A moment bootstrap for the t–J model on a two-dimensional net with four-rings, 8-rings and four sites per cell at n = 7/8

Spin-½ electrons move on an infinite two-dimensional lattice with sites A, B, C and D in each cell, and the operators c are projected so that no site is doubly occupied. Each cell's bonds, with the far end's cell offset in brackets, are of four types:
  α: A–C, B–C
  β: A–D, B–D
  γ: D–D(0,1)
  δ: C–D(1,1)
Coordination numbers are 2 for A and B, 3 for C, and 5 for D.

  H = Σ_bonds [−t T_ij + J(S_i·S_j − (1/4) n_i n_j)],

with T_ij = Σ_σ (c†_iσ c_jσ + h.c.), n_i = n_i↑ + n_i↓ and S_i the spin at i. Here t = 1 and J = 2. There are n = 7/8 electrons per site, or 7/2 per cell, and e is the ground-state energy per site. Which families of operators raise the lower bound on e most?

Bounds on e are rounded outwards (lower ones down, upper ones up). Gaps and percentages come from the rounded bounds.

For any operators O_a, the matrix ⟨O_a† O_b⟩ is positive semidefinite. The expectation values (moments) of a ground state averaged over the symmetries of H obey this. So the least energy of all symmetric moments that do, and that have the given density, is a lower bound, which a sum of squares certifies. Sites are named by position, so B10 is site B of cell (1,0). The equations of motion
  [c↑(A00), H] = −[c↑(C00) + c↑(D00)] − 0.5 [n(C00) + n(D00)] c↑(A00) + ([S(C00) + S(D00)]·σ c(A00))↑ + 0.5 n(A00) [c↑(C00) + c↑(D00)] − (S(A00)·σ [c(C00) + c(D00)])↑,
  [c↑(C00), H] = −[c↑(A00) + c↑(B00) + c↑(D11)] − 0.5 [n(A00) + n(B00) + n(D11)] c↑(C00) + ([S(A00) + S(B00) + S(D11)]·σ c(C00))↑ + 0.5 n(C00) [c↑(A00) + c↑(B00) + c↑(D11)] − (S(C00)·σ [c(A00) + c(B00) + c(D11)])↑,
  [c↑(D11), H] = −[c↑(C00) + c↑(D10) + c↑(A11) + c↑(B11) + c↑(D12)] − 0.5 [n(C00) + n(D10) + n(A11) + n(B11) + n(D12)] c↑(D11) + ([S(C00) + S(D10) + S(A11) + S(B11) + S(D12)]·σ c(D11))↑ + 0.5 n(D11) [c↑(C00) + c↑(D10) + c↑(A11) + c↑(B11) + c↑(D12)] − (S(D11)·σ [c(C00) + c(D10) + c(A11) + c(B11) + c(D12)])↑
suggest which O to try, with σ the Pauli matrices.

Positive density matrices on single bonds, kept throughout, give e ≥ −2.6613. At that optimum the amplitudes g = ⟨c†_i↑ c_j↑⟩ around site D have Σg² = 2 × 0.046² + 2 × 0.010² + 0.035² ≈ 0.006, within Pauli's limit ⟨n↑⟩(1 − ⟨n↑⟩) = 0.476 × 0.524 ≈ 0.249. Operators are taken from windows: those of radius 0 to 4, counted in bonds, around the site A00 hold 1, 3, 8, 22 and 44 sites. Taking as O every c_i and c†_i in the largest window gains nothing at this precision. That optimum has Σg² = 2 × 0.0457² + 2 × 0.0069² + 0.0350² ≈ 0.005. The site is empty, spin up or spin down with probabilities 0.048, 0.476 and 0.476, and Cauchy–Schwarz limits Σg² to 0.048 × 0.476 ≈ 0.023.

Upper bounds come from trial states. Uncorrelated sites, filled at random, have energy −147/256. A Fermi sea with one fixed spin direction on each site in a doubled cell (a net spin of 0.06 per site, densities that differ by up to 0.84 on equivalent sites) gives e ≤ −1.3252. Separate strips holding 11/12 of the bonds, in matrix-product states of bond dimension 120, give e ≤ −1.6479. Large domains of trial states with densities 1/2 and 1 give e ≤ −1.6533. A gap is the distance from a lower bound to −1.6533, relative to the energy −147/256 + 1.6533 ≈ 1.0791 gained over the uncorrelated sites.

Each round now tries every remaining family and keeps the best. One-site operators fill the window of radius 3, and the others that of radius 2, which has 8 bonds. Here a pair i, j is a bond; a triple i, j, k is any three connected sites; l is two bonds from i; ñ_i = n_i − 2/3. Adjoints and all spin components are included. The 5-site ρ is the density matrix of the sites C00 D10 A11 C11 D11. A ground state also has ⟨[H, O]⟩ = 0, which is tried for number-conserving O of low degree whose equation needs no new moments. Trials above a size limit were skipped. Each entry is the rise of the rounded lower bound, in percent of the distance 1.0080 from −2.6613 to the upper bound, and 0 stands for anything under 0.05.
family | new moments at first | round 1 | round 2 | round 3 | round 4
{n_i, S_i, c†_i c_j} | 249 | 1.6 | 0.2 | 0.2 | 0
c_i c_j | 28 | 0 | 0 | 0 | 0
ñ_i c_j | 236 | 0 | 3.2 | 2.8 | kept
S_i c_j | 266 | 76.8 | kept | kept | kept
S_i S_j | 32 | 63.9 | 0 | 0 | 0
ñ_i ñ_j | 21 | 0 | 0 | 0 | 0
c_i c_j c_k | 311 | 0 | 0 | 0.5 | 0.1
c†_i c_l | 78 | 0 | 0 | 0 | 0
ñ_i c_l | 384 | 0 | 0 | 0.4 | not tried
S_i c_l | 448 | 0 | 8.4 | kept | kept
5-site ρ | 583 | 67.4 | 5.3 | 1.7 | not tried
⟨[H, O]⟩ = 0 | 0 | no equations | no equations | 0 | 0.1
Once S_i c_j is in, the gain from S_i c_l grows from 0% to 8.4%. Once S_i c_j is in, the gain from ñ_i c_j grows from 0% to 3.2%. Most of what S_i S_j offered in round 1 is also supplied by S_i c_j. Most of what 5-site ρ offered in round 1 is also supplied by S_i c_j.

In the ladder each row adds to those above it. The last columns are some uncertified means at one optimum. Sums and limits use their unrounded values.
added | moments | largest matrix | seconds for this solve alone | lower bound | gap | T_ij on α | S_i·S_j on α | S_i·S_j on β | S_i·S_j on γ | S_i·S_j on δ | Σg² | its Cauchy–Schwarz limit
bonds only | 15 | 2 | <0.1 | −2.6613 | 93% | 0.268 | −0.542 | −0.583 | −0.700 | −0.637 | 0.006 | 0.023
c_i | 121 | 44 | <0.1 | −2.6613 | 93% | 0.268 | −0.542 | −0.583 | −0.704 | −0.637 | 0.005 | 0.023
S_i c_j | 387 | 60 | 0.1 | −1.8871 | 22% | 0.157 | −0.399 | −0.376 | −0.278 | −0.278 | 0.007 | 0.037
S_i c_l | 934 | 86 | 1 | −1.8024 | 14% | 0.188 | −0.378 | −0.340 | −0.242 | −0.264 | 0.005 | 0.038
ñ_i c_j | 1263 | 102 | 2 | −1.7746 | 11% | 0.182 | −0.374 | −0.332 | −0.240 | −0.256 | 0.005 | 0.037
c_i c_j c_k | 1403 | 102 | 2 | −1.7734 | 11% | 0.180 | −0.375 | −0.331 | −0.241 | −0.254 | 0.005 | 0.038
A spin with five neighbours has Σ_j S_i·S_j ≥ −1.75. In the row 'c_i', site D holds a spin with probability 0.952, which allows −1.666, yet the sum is −3.211. The later rows respect this to 0.01 at that site.

From the bound −1.7734 after round 4, leaving out S_i c_j costs 0.8879; c_i costs 0.0984; S_i c_l costs 0.0325; ñ_i c_j costs 0.0242; c_i c_j c_k costs 0.0012.

The gap 0.1201 of the best bound splits among the terms of H by the difference of their uncertified means:
term | coefficient per site | mean in the bound | in the best trial state | part of the gap
T_ij on α bonds | −0.5 | 0.1796 | 0.1548 | 0.0124
S_i·S_j on α bonds | 1 | −0.3747 | −0.3765 | −0.0018
n_i n_j on α bonds | −0.25 | 0.7718 | 0.7849 | −0.0033
T_ij on β bonds | −0.5 | 0.1477 | 0.1413 | 0.0032
S_i·S_j on β bonds | 1 | −0.3311 | −0.3700 | −0.0389
n_i n_j on β bonds | −0.25 | 0.7880 | 0.8039 | −0.0040
T_ij on γ bonds | −0.25 | 0.0870 | 0.0345 | 0.0131
S_i·S_j on γ bonds | 0.5 | −0.2413 | −0.0838 | 0.0788
n_i n_j on γ bonds | −0.125 | 0.8656 | 0.8550 | 0.0013
T_ij on δ bonds | −0.25 | 0.1234 | 0.0775 | 0.0115
S_i·S_j on δ bonds | 0.5 | −0.2543 | −0.1622 | 0.0461
n_i n_j on δ bonds | −0.125 | 0.8422 | 0.8297 | 0.0016
These approximate parts add up to 0.1200.

Result: −1.7734 ≤ e ≤ −1.6533, a gap of 11%. The best single-domain mean-field energy found, −1.3252, is too high by 0.3281 to 0.4482.